Two-sided bounds on the ionization energies of sulfuryl chloride

Sulfuryl chloride, Cl₂O₂S, has the SMILES ClS(Cl)(=O)=O, whose order numbers its heavy atoms. The conformer taken has these (x, y, z) in Å and their images under x → −x and y → −y: Cl1 (0, 1.56, 1.04), S2 (0, 0, −0.23), O4 (1.25, 0, −0.92). Ĥ is the Coulomb Hamiltonian of 10 electrons (56 more are frozen) in 9 orbitals: 14a₁² 8b₂² 9b₂² 7b₁² 3a₂² of Hartree–Fock (RHF) in cc-pVDZ, and the span of their 4 most occupied MP2 natural virtuals. Its rounded integrals define a finite-basis problem, not the continuum one. Energies are in eV, with totals counted from E(RHF) = −1466.139 Eh. The Fock levels are 14a₁ −14.87, 8b₂ −14.16, 9b₂ −13.69, 7b₁ −13.67, 3a₂ −13.65, 15a₁ 4.19 (38% on S2), 10b₂ 7.66 (50% on S2), 8b₁ 12.16 and 16a₁ 12.40. Percentages are uncertified weights of orbitals on atoms and, below, of vectors in excitations i → a of the RHF determinant (only the largest are listed).

ψ is the lowest of 1374 ¹A₁ states (in C₂v). Bound the vertical ionization energies I₁ ≤ I₂ ≤ …, counted within each symmetry, to ²A₂, ²B₁ and ²B₂ states of Cl₂O₂S⁺ in the same orbitals, with trial spaces of up to n + 1 holes and n particles (1h, 2h1p, …) and sharp floors under higher levels. Bounds are rounded outwards. Widths are taken from the printed bounds; other table entries, intermediate steps and diagnostics use unrounded values.

As exceptions, the intervals for I + ε and comparisons between bounds come from the printed numbers. In the tables, the Ritz value θ₁ is an upper bound, and so is rounded up.

A converged Temple bound fixes ψ's energy at −0.8364. Counted from there, Ritz values θ_j are upper bounds on I_j. Let W be the Gram matrix of their residuals, with W₁₁ = σ₁². Let β_m be level m + 1, rounded down after an untimed diagonalization and proved by a Cholesky factorization, so that I_(m+1) ≥ β_m. If θ_m < β_m, the eigenvalues of the m×m matrix θ_j δ_jk − W_jk/√((β_m − θ_j)(β_m − θ_k)) are lower bounds on I₁ to I_m (Lehmann; Temple for m = 1).

²A₂ has 2188 states, beginning with 95% 3a₂ hole, 65% 9b₂ 7b₁ → 15a₁, 74% 9b₂ 7b₁ → 15a₁ and 73% 8b₂ 7b₁ → 15a₁, and β₁ = 21.58, β₂ = 22.58 and β₃ = 23.42. The bare 3a₂ hole has θ = 13.651 + 0.836, and 26% of its variance is from 2h1p terms; its largest part is 9.8% 8b₂ 7b₁ → 15a₁. At 4h3p, θ₁ = 13.291, θ₂ = 21.595, W₁₁ = 0.5752, W₂₂ = 0.4333 and |W₁₂| = 0.008610. Temple gives I₁ ≥ 13.291 − 0.5752/(21.58 − 13.291) ≈ 13.22. For m = 2 the diagonal is 13.291 − 0.5752/9.289 = 13.23 and 21.595 − 0.4333/0.985 = 21.16, and the coupling 0.008610/√(9.289×0.985) = 0.00285, so I₁ ≥ 13.22 and I₂ ≥ 21.15.
space | size | ms | θ₁ | σ₁ | I₁ ≥ (m = 1) | I₁ ≥ (m = 2) | I₁ ≥ (m = 3) | I₂ without β₁
1h | 1 | 12 | 14.49 | 5.88 | 9.60 | – | – | –
2h1p | 25 | 18 | 13.98 | 4.84 | 10.89 | −38.93 | −4383 | [11.25, 22.26]
3h2p | 199 | 33 | 13.32 | 1.30 | 13.10 | 3.01 | −4.71 | [13.14, 21.94]
4h3p | 719 | 110 | 13.291 | 0.758 | 13.221 | 13.229 | 13.234 | [21.35, 21.60]
5h4p | 1469 | 670 | 13.2823 | 0.119 | 13.2805 | 13.2807 | 13.2808 | [21.537, 21.589]
6h5p | 1989 | 1700 | 13.2822 | 0.0488 | 13.2818 | 13.2818 | 13.2818 | [21.5869, 21.5876]
At 2h1p, m = 3 is 1400 times looser than Temple.

²B₁ has 2208 states, beginning with 96% 7b₁ hole, 78% 9b₂ 3a₂ → 15a₁, 71% 9b₂ 3a₂ → 15a₁ and 84% 8b₂ 3a₂ → 15a₁, and β₁ = 22.01, β₂ = 22.29 and β₃ = 23.47. The bare 7b₁ hole has θ = 13.670 + 0.836, and 28% of its variance is from 2h1p terms; its largest part is 7.7% 8b₂ 9b₂ 7b₁ → 15a₁ 16a₁. At 2h1p, Temple gives I₁ ≥ 13.991 − 4.546²/(22.01 − 13.991) ≈ 11.41.
space | size | ms | θ₁ | σ₁ | I₁ ≥ (m = 1) | I₁ ≥ (m = 2) | I₁ ≥ (m = 3)
1h | 1 | 5 | 14.51 | 5.76 | 10.08 | – | –
2h1p | 26 | 13 | 14.00 | 4.55 | 11.41 | – | −91.48
3h2p | 202 | 17 | 13.40 | 1.28 | 13.20 | – | 5.20
4h3p | 727 | 60 | 13.375 | 0.657 | 13.324 | 13.325 | 13.331
5h4p | 1481 | 450 | 13.3681 | 0.116 | 13.3664 | 13.3664 | 13.3666
6h5p | 2006 | 1300 | 13.3679 | 0.0403 | 13.3676 | 13.3676 | 13.3676
At 3h2p, m = 3 is 41 times looser than Temple.

²B₂ has 2212 states, beginning with 94% 9b₂ hole, 97% 8b₂ hole, 79% 7b₁ 3a₂ → 15a₁ and 68% 14a₁ 9b₂ → 15a₁, and β₁ = 14.19, β₂ = 22.23 and β₃ = 23.31. The bare 9b₂ hole has θ = 13.689 + 0.836, and 36% of its variance is from 2h1p terms; its largest part is 13% 14a₁ 8b₂ → 15a₁. At 3h2p, Temple gives I₁ ≥ 13.261 − 1.419²/(14.19 − 13.261) ≈ 11.09.
space | size | ms | θ₁ | σ₁ | I₁ ≥ (m = 1) | I₁ ≥ (m = 2) | I₁ ≥ (m = 3) | I₂ without β₁
1h | 2 | 10 | 14.53 | 6.02 | – | 9.78 | – | [11.57, 15.00]
2h1p | 27 | 15 | 13.84 | 4.48 | −42.09 | 11.31 | −59.04 | [12.33, 14.76]
3h2p | 203 | 15 | 13.27 | 1.42 | 11.09 | 13.03 | 4.50 | [14.09, 14.22]
4h3p | 728 | 67 | 13.230 | 0.654 | 12.783 | 13.181 | 13.186 | [14.166, 14.202]
5h4p | 1484 | 450 | 13.2227 | 0.131 | 13.2048 | 13.2207 | 13.2209 | [14.1961, 14.1969]
6h5p | 2009 | 1200 | 13.2225 | 0.0365 | 13.2210 | 13.2222 | 13.2222 | [14.1966, 14.1968]
At 2h1p, m = 2 is 22 times as tight as Temple. At 3h2p, m = 3 is 4.0 times looser than Temple.

The best bounds, including those from β, compare with Koopmans' theorem (ε is the Fock level, as rounded) as follows, for the distinct tabulated levels enclosed to within 2 eV:
state | largest part | I | width/I | Koopmans' −ε | I + ε
1 ²B₂ | 94% 9b₂ hole | [13.2222, 13.2225] | 0.0023% | 13.69 | [−0.4678, −0.4675]
1 ²A₂ | 95% 3a₂ hole | [13.2818, 13.2822] | 0.0030% | 13.65 | [−0.3682, −0.3678]
1 ²B₁ | 96% 7b₁ hole | [13.3676, 13.3679] | 0.0022% | 13.67 | [−0.3024, −0.3021]
2 ²B₂ | 97% 8b₂ hole | [14.1966, 14.1968] | 0.0014% | 14.16 | [0.0366, 0.0368]
2 ²A₂ | 65% 9b₂ 7b₁ → 15a₁ | [21.5869, 21.5876] | 0.0032% | – | –

So 1 ²B₂ lies at least 0.0593 eV below 1 ²A₂, against Koopmans' order.